Making a bootstrap see the offset charge of a loop of three Josephson junctions

Superconducting islands 1 and 2 and the ground, 0, are joined by the junctions 1–0 (area 0.75), 1–2 (two pairs at a time) and 2–0 (area 0.75). A junction of the default area, 1, has capacitance C and Josephson energy 1, in units of e²/2C. A further capacitance C joins 1–2. H = 4(n − g)ᵀc⁻¹(n − g) + V, where c is the capacitance matrix in units of C, nⱼ = −i ∂/∂φⱼ counts Cooper pairs, with no cut-off, the offset charges are g = (0.5, 0), and
  V = −0.75 cos φ₁ − 0.75 cos φ₂ − cos(2φ₁ − 2φ₂).
Bound the ground energy E₀.

Bounds, including those on the charging energy, ε and the shift, are rounded outwards (lower ones down, upper ones up). Gaps and percentages come from the printed numbers.

Here c = [2.75, −2; −2, 2.75], so the charging energy at g = 0 is (176n₁² + 256n₁n₂ + 176n₂²)/57. With the offsets it is (176n₁² + 256n₁n₂ + 176n₂² − 176n₁ − 128n₂ + 44)/57. With uⱼ = exp(iφⱼ), n − g has the same commutators as n, so squares alone can't prove more than the ground energy at g = 0. But charges are integers, which makes each of these products P nonnegative:
  n₁(n₁ − 1), n₂(n₂ − 1), (n₁ + n₂)(n₁ + n₂ − 1), (n₁ − n₂)(n₁ − n₂ − 1)

Subtracting
  0.2n₁(n₁ − 1) + 1.7(n₁ + n₂)(n₁ + n₂ − 1)
leaves the charging energy (677n₁² + 622n₁n₂ + 791n₂² − 677n₁ − 311n₂ + 440)/570, which is at least 0.475 for all real n. Its offset can only raise the energy, so E₀ ≥ 0.475 + min ε, where ε is the local energy of any exp F under (677n₁² + 622n₁n₂ + 791n₂²)/570 + V. Take
  F = 0.41 cos φ₁ + 0.35 cos φ₂ + 0.15 cos(2φ₁ − 2φ₂)
  ∂₁F = −0.41 sin φ₁ − 0.3 sin(2φ₁ − 2φ₂)
  ∂₂F = −0.35 sin φ₂ + 0.3 sin(2φ₁ − 2φ₂)
  ε = (−2868412 − 2998600 cos φ₁ − 3013000 cos φ₂ + 1138037 cos 2φ₁ + 892570 cos(φ₁ + φ₂) − 892570 cos(φ₁ − φ₂) + 968975 cos 2φ₂ − 1008000 cos(2φ₁ − φ₂) − 900360 cos(φ₁ − 2φ₂) − 1248000 cos(2φ₁ − 2φ₂) + 900360 cos(3φ₁ − 2φ₂) + 1008000 cos(2φ₁ − 3φ₂) + 761400 cos(4φ₁ − 4φ₂))/11400000
A sum of squares proves ε ≥ −0.84, so E₀ ≥ −0.365. On the charge states (−1, 1), (0, 0), (0, 1), (1, −1), (1, 0),
  H = [188/57, 0, −0.375, −0.5, 0; 0, 44/57, −0.375, 0, −0.375; −0.375, −0.375, 92/57, 0, 0; −0.5, 0, 0, 92/57, −0.375; 0, −0.375, 0, −0.375, 44/57],
and the vector (0.09, 1, 0.31, 0.31, 1) gives E₀ ≤ 0.29.

Level L imposes ⟨O†O⟩ ≥ 0 on products of up to L of V's exponentials, or up to L − 1 and one charge, and ⟨O†PO⟩ ≥ 0 on products of up to L − 1. The duals are checked exactly. The gap is the distance to the best upper bound, relative to the shift E₀(g) − E₀(0) ≈ 0.389.

L | free moments | lower bound without P | with P | gap | seconds
1 | 23 | −0.61 | −0.41 | 1.4 | 0.02
2 | 138 | −0.2690 | 0.0950 | 0.082 | 0.6

A trial state with all |nⱼ| ≤ 15 gives E₀ ≤ 0.127. At g = 0, the last bound without P and a similar trial state put E₀(0) in [−0.2690, −0.2625], so the shift lies in [0.3575, 0.3960]. At level 2 the heaviest term with P is about 1.7 O†PO, with P = (n₁ + n₂)(n₁ + n₂ − 1) and O ≈ 1 − 0.1u₁ − 0.1u₂ − 0.1u₂⁻¹ − 0.1u₁⁻¹, rounded to tenths and without any smaller terms.

kept at level 2 (selected cases) | lower bound | part of the full gain
no P | −0.2690 | 0%
only ⟨P⟩ ≥ 0 | −0.0418 | 62.4%
only single islands' P | −0.1076 | 44.3%
only P = n₁(n₁ − 1) | −0.1076 | 44.3%
only P = n₂(n₂ − 1) | −0.2690 | 0%
only P = (n₁ + n₂)(n₁ + n₂ − 1) | 0.0409 | 85.1%
everything | 0.0950 | 100%

The last optimum without P has ⟨n⟩ = g, and its least ⟨P⟩ is ⟨(n₁ + n₂)(n₁ + n₂ − 1)⟩ = −0.19, which no integer charge allows.

As the first offset varies:

g₁ | E₀, from level 2 and a trial state
0 | [−0.2690, −0.2625]
0.1 | [−0.2474, −0.2376]
0.2 | [−0.179, −0.165]
0.3 | [−0.072, −0.055]
0.4 | [0.044, 0.066]